Two electrons in a box with two barriers, in one dimension

Two electrons (ħ = m = 1) move in the continuum between hard walls at x = ±6, in the potential v(x) = 2χ[−2.5, −1.5] + 4χ[1.75, 2.25], where χ is 1 on its interval and 0 elsewhere. They have the softened Coulomb repulsion w(r) = 1/√(r² + 1). E is the lowest singlet, and E′ the lowest triplet.

Bounds, including those on w, one-electron levels and Onsager's cost, are rounded outwards (lower ones down, upper ones up). Tabulated gaps come from the printed numbers.

The lowest one-electron levels are:
orbital | free wavenumber | energy to first order in v | certified at least
1 | (1/12)π | 0.034 + 0.499 | 0.257
2 | (1/6)π | 0.137 + 0.495 | 0.296
3 | (1/4)π | 0.308 + 0.021 | 0.325
4 | (1/3)π | 0.548 + 0.482 | 1.017
5 | (5/12)π | 0.857 + 0.472 | 1.169
Dropping w gives E ≥ 2 × 0.257 = 0.514, and w ≥ w(12) ≥ 0.083 raises that to 0.597.

Onsager: w is positive definite, so the two electrons with countercharges 0.4 and 0.5 at −4 and 4 have energy ≥ 0, self-terms included. In place of their repulsion, v gains 0.4w(|x + 4|) + 0.5w(|x − 4|), at a cost of ½(2 + 0.4² + 0.5²)w(0) + 0.2w(8) ≤ 1.230. The new levels give E ≥ 2 × 0.507 − 1.230 = −0.216, worse than dropping w.

A preliminary trial state gives E ≤ 0.72. Bazley's inequality w ≥ P[P(w + c)⁻¹P]⁻¹P − c holds for any projection P and shift c > 0. If P keeps the orbital products with energy under the cutoff 0.72 + c, all others stay at or above 0.72, and a finite matrix gives the bound. For the orbitals (1,1) alone, ⟨w⟩ ≈ 0.479 would become 1/0.8964 − 0.7 ≈ 0.416 at c = 0.7. The cutoff 1.42 keeps nine singlets and gives 0.711. The best trial state's main configurations in the first eight orbitals have these uncertified weights.
orbitals | energy | in that matrix's lowest state | in the best trial state
(2,2) | 2 × 0.296 = 0.592 | 0.3960 | 0.3961
(1,3) | 0.257 + 0.325 = 0.582 | 0.2965 | 0.2964
(1,1) | 2 × 0.257 = 0.514 | 0.1907 | 0.1904
(1,2) | 0.257 + 0.296 = 0.553 | 0.0582 | 0.0580
(3,3) | 2 × 0.325 = 0.650 | 0.0488 | 0.0489
(2,3) | 0.296 + 0.325 = 0.621 | 0.0098 | 0.0098
(1,5) | 0.257 + 1.169 = 1.426 | left out | 0.0003
all others | – | under 0.0005 | 0.0001

Rayleigh–Ritz gives upper bounds, and gaps are relative to w's effect, 0.198.
c | cutoff | states | lower | upper | gap | time
0.7 | 1.42 | 9 | 0.71192 | 0.71245 | 0.27% | 20 ms
3 | 3.72 | 34 | 0.711964 | 0.712025 | 0.031% | 30 ms
10 | 10.72 | 114 | 0.711965 | 0.712024 | 0.030% | 40 ms
30 | 30.72 | 340 | 0.711964 | 0.712024 | 0.030% | 0.11 s
At the fixed cutoff 10.72, c = 0.5 gives 0.711964, c = 5 gives 0.711965, c = 10 gives 0.711965 and c = 11 gives only the omitted states' 10.72 − 11 = −0.28. Altogether 0.711965 ≤ E ≤ 0.712024. Even without w, the enclosures of the orbital energies would leave a gap of 0.00012.

The same method encloses the other state.
state | bound without w | main orbitals and weight | lower | upper | minus E
lowest triplet | 0.553 | (1,2), 63% | 0.712095 | 0.712154 | [0.000071, 0.000189]

Other repulsions give:
w | E | E′ − E (≥ 0 by Lieb–Mattis)
0.1/√(r² + 1) | [0.55528, 0.55539] | [0.01841, 0.01860]
0.25/√(r² + 1) | [0.59535, 0.59545] | [0.00589, 0.00607]
0.5/√(r² + 1) | [0.64024, 0.64032] | [0.00114, 0.00130]
1.5/√(r² + 1) | [0.77847, 0.77853] | [0, 0.00009]